From D towards DQG, one inequality at a time: isocyanoborane (H₂BNC), (6e, 6o)

The model geometry is planar C2v, with these bond lengths in Å: B–N 1.43; C–N 1.18; each B–H 1.20. Angles: B–N–C 180°, H1–B–N 118°. H is the Coulomb Hamiltonian of 6 electrons in the 6 natural orbitals of a ¹A₁ CASSCF/def2-SVP solution, with 7 inner orbitals (6 a₁, 1 b₂) kept full. This finite model is defined by its integrals in double precision, and its lower bounds say nothing about the continuum.

Orbitals (C2v labels; main atomic weights; outer means beyond the valence shells):
1 (a₁): on C; C 2s 63%, C 2p 35%
2 (b₁): π(B–N, C–N); N 2p 68%, C 2p 26%
3 (b₂): in-plane π(C–N); N 2p 64%, C 2p 34%
4 (b₁): π*(C–N); C 2p 73%, N 2p 26%
5 (b₂): in-plane π*(C–N); C 2p 65%, N 2p 34%
6 (b₁): outer N p

The determinant Φ with occupations |222000⟩ lies at −118.0543 hartree. E is H's lowest singlet eigenvalue, in millihartree (mEh) from there, and −E will be called the correlation energy. Starting from the D lower bound, how much does each short violated inequality of type Q or G buy?

Energy bounds are rounded outwards (lower ones down, upper ones up). The gaps and percentages that follow come from the printed numbers.

⟨H⟩ is linear in the one- and two-electron density matrices (the moments), so its minimum under conditions that every state obeys is a lower bound, here certified in interval arithmetic. The minimizing moments are called the optimum. With annihilators a, occupations n = a†a and their total N, ⟨B†B⟩ ≥ 0 for any linear combination B of monomials aa (D), a†a† (Q) or a†a (G). The moments are spin-invariant, and obey the sum rules ⟨X(N − 6)⟩ = ⟨XS_z⟩ = 0 for X = 1 or a†a.

Full CI (56 ¹A₁ functions) gives a state Ψ with the leading weights |222000⟩ 0.938, |211110⟩ 0.019, |220020⟩ 0.015, |022200⟩ 0.0097, |202200⟩ 0.0085, |022020⟩ 0.0029 and occupations 1.968, 1.958, 1.947, 0.062, 0.059, 0.005. Ψ proves E ≤ −81.25 and is numerically exact, so a lower bound's gap to that is its own slack. D gives E ≥ −1777.7, a gap of 2088% of the correlation energy, and DQG gives E ≥ −86.53 (6.5%, in 0.06 s). Each step below finds a few monomials that expose a violation in the last optimum, imposes the condition on all their combinations (a small block of its matrix), and minimizes again. Progress is given as a share of the way from D to DQG. Moments are uncertified, and those of the D optimum include the occupations 3.000, 2.438, 0.000, 0.508, 0.000, 0.054.

Step 1. The optimum violates G on orbitals 1 [on C] and 2 [π(B–N, C–N)]. For B = a†₁↑a₂↓, B†B = (1−n₁↑)n₂↓ = n₂↓ − n₁↑n₂↓ has the mean 0.016 in Ψ, but −2.438 in that optimum. Then E ≥ −1671.6, up by 106.1, and 6.3% of the way.

Step 2. The optimum violates G on orbitals 1 [on C] and 3 [in-plane π(C–N)]. For B = a†₁↑a₃↓, B†B = (1−n₁↑)n₃↓ = n₃↓ − n₁↑n₃↓ has the mean 0.016 in Ψ, but −2.351 in that optimum. Then E ≥ −1306.4, up by 365.2, and 28% of the way.

Step 3. The optimum violates G on orbitals 2 [π(B–N, C–N)] and 3 [in-plane π(C–N)]. Take B₁ = a†₃↓a₂↓ and B₂ = a†₂↑a₃↑.
rounded mean of | Ψ | after step 2
B₁†B₁ = n₂↓(1−n₃↓) = n₂↓ − n₂↓n₃↓ | 0.022 | 0.116
B₂†B₂ = (1−n₂↑)n₃↑ = n₃↑ − n₂↑n₃↑ | 0.017 | −0.295
B₁†B₂ = a†₂↓a₃↓a†₂↑a₃↑ = a†₂↑a†₂↓a₃↓a₃↑ | 0.003 | −0.888
The last column's −0.295 for B₂ is already impossible, and the cross term makes it worse. For B = B₁ + B₂, ⟨B†B⟩ = 0.116 − 0.295 − 2×0.888 = −1.955, against 0.045 in Ψ. Then E ≥ −1278.0, up by 28.4, and 30% of the way.

Step 4. The optimum violates Q on orbital 3 [in-plane π(C–N)]. For B = a†₃↑a†₃↓, B†B = (1−n₃↑)(1−n₃↓) = 1 − n₃↑ − n₃↓ + n₃↑n₃↓ has the mean 0.016 in Ψ, but −0.605 in that optimum. Then E ≥ −1262.1, up by 15.9, and 30% of the way.

Step 5. The optimum violates Q on orbital 1 [on C]. For B = a†₁↑a†₁↓, B†B = (1−n₁↑)(1−n₁↓) = 1 − n₁↑ − n₁↓ + n₁↑n₁↓ has the mean 0.016 in Ψ, but −0.475 in that optimum. Then E ≥ −1150.1, up by 112.0, and 37% of the way.

Step 6. The optimum violates Q on orbitals 2 [π(B–N, C–N)] and 4 [π*(C–N)]. Take B₁ = a†₄↑a†₄↓ and B₂ = a†₂↑a†₂↓.
rounded mean of | Ψ | after step 5
B₁†B₁ = (1−n₄↑)(1−n₄↓) = 1 − n₄↑ − n₄↓ + n₄↑n₄↓ | 0.958 | 0.017
B₂†B₂ = (1−n₂↑)(1−n₂↓) = 1 − n₂↑ − n₂↓ + n₂↑n₂↓ | 0.011 | −0.137
B₁†B₂ = a₄↓a₄↑a†₂↑a†₂↓ = a†₂↑a†₂↓a₄↓a₄↑ | −0.092 | −0.647
The last column's −0.137 for B₂ is already impossible, and the cross term makes it worse. For B = B₁ + B₂, ⟨B†B⟩ = 0.017 − 0.137 − 2×0.647 = −1.414, against 0.785 in Ψ. Then E ≥ −1080.6, up by 69.5, and 41% of the way.

Step 7. The optimum violates G on orbitals 2 [π(B–N, C–N)], 3 [in-plane π(C–N)] and 4 [π*(C–N)]. Take B₁ = a†₃↑a₂↑ and B₂ = a†₃↑a₄↑.
rounded mean of | Ψ | after step 6
B₁†B₁ = n₂↑(1−n₃↑) = n₂↑ − n₂↑n₃↑ | 0.022 | 0.000
B₂†B₂ = (1−n₃↑)n₄↑ = n₄↑ − n₃↑n₄↑ | 0.005 | −0.053
B₁†B₂ = (1 − n₃↑)a†₂↑a₄↑ | −0.003 | −0.446
The last column's −0.053 for B₂ is already impossible, and the cross term makes it worse. For B = B₁ + B₂, ⟨B†B⟩ = 0.000 − 0.053 − 2×0.446 = −0.945, against 0.021 in Ψ. Then E ≥ −1050.0, up by 30.6, and 43% of the way.

Step 8. The optimum violates G on orbitals 1 [on C] and 3 [in-plane π(C–N)]. For B = a†₃↑a₁↑, B†B = n₁↑(1−n₃↑) = n₁↑ − n₁↑n₃↑ has the mean 0.026 in Ψ, but −0.364 in that optimum. Then E ≥ −1042.8, up by 7.2, and 43% of the way.

Step 9. The optimum violates G on orbitals 2 [π(B–N, C–N)], 3 [in-plane π(C–N)], 4 [π*(C–N)] and 5 [in-plane π*(C–N)]. Take B₁ = a†₃↓a₅↓ and B₂ = a†₂↑a₄↑.
rounded mean of | Ψ | after step 8
B₁†B₁ = (1−n₃↓)n₅↓ = n₅↓ − n₃↓n₅↓ | 0.026 | −0.003
B₂†B₂ = (1−n₂↑)n₄↑ = n₄↑ − n₂↑n₄↑ | 0.019 | −0.077
B₁†B₂ = a†₅↓a₃↓a†₂↑a₄↑ = −a†₂↑a†₅↓a₄↑a₃↓ | −0.013 | 0.369
The last column's −0.077 for B₂ is already impossible, and the cross term makes it worse. For B = B₁ − B₂, ⟨B†B⟩ = −0.003 − 0.077 − 2×0.369 = −0.818, against 0.071 in Ψ. Then E ≥ −1032.2, up by 10.6, and 44% of the way.

Step 10. The optimum violates G on orbitals 1 [on C] and 3 [in-plane π(C–N)]. Take B₁ = a†₁↑a₃↓ and B₂ = a†₃↑a₁↓.
rounded mean of | Ψ | after step 9
B₁†B₁ = (1−n₁↑)n₃↓ = n₃↓ − n₁↑n₃↓ | 0.016 | 0.100
B₂†B₂ = n₁↓(1−n₃↑) = n₁↓ − n₁↓n₃↑ | 0.026 | −0.123
B₁†B₂ = a†₃↓a₁↑a†₃↑a₁↓ = −a†₃↑a†₃↓a₁↓a₁↑ | −0.007 | −0.393
The last column's −0.123 for B₂ is already impossible, and the cross term makes it worse. For B = B₁ + B₂, ⟨B†B⟩ = 0.100 − 0.123 − 2×0.393 = −0.809, against 0.028 in Ψ. Then E ≥ −1029.9, up by 2.3, and 44% of the way.

Some later steps, taken in the same way:
step | type | the block's lowest eigenvalue | E ≥ | of the way | gap over −E
15 | Q | −0.29 | −901.9 | 52% | 1010%
20 | G | −0.27 | −773.2 | 59% | 852%
30 | G | −0.28 | −511.2 | 75% | 529%
40 | Q | −0.094 | −340.9 | 85% | 320%

At step 10, withdrawing the block of step 1, 2, 3, 4, 5, 6, 7, 8, 9 or 10 would cost 0.3, under 0.1, 7.4, 1.6, 172.4, 118.8, 50.7, 6.0, 11.2 or 2.3 mEh. After step 40, the whole matrices still have an eigenvalue of −0.26 in Q and −0.84 in G.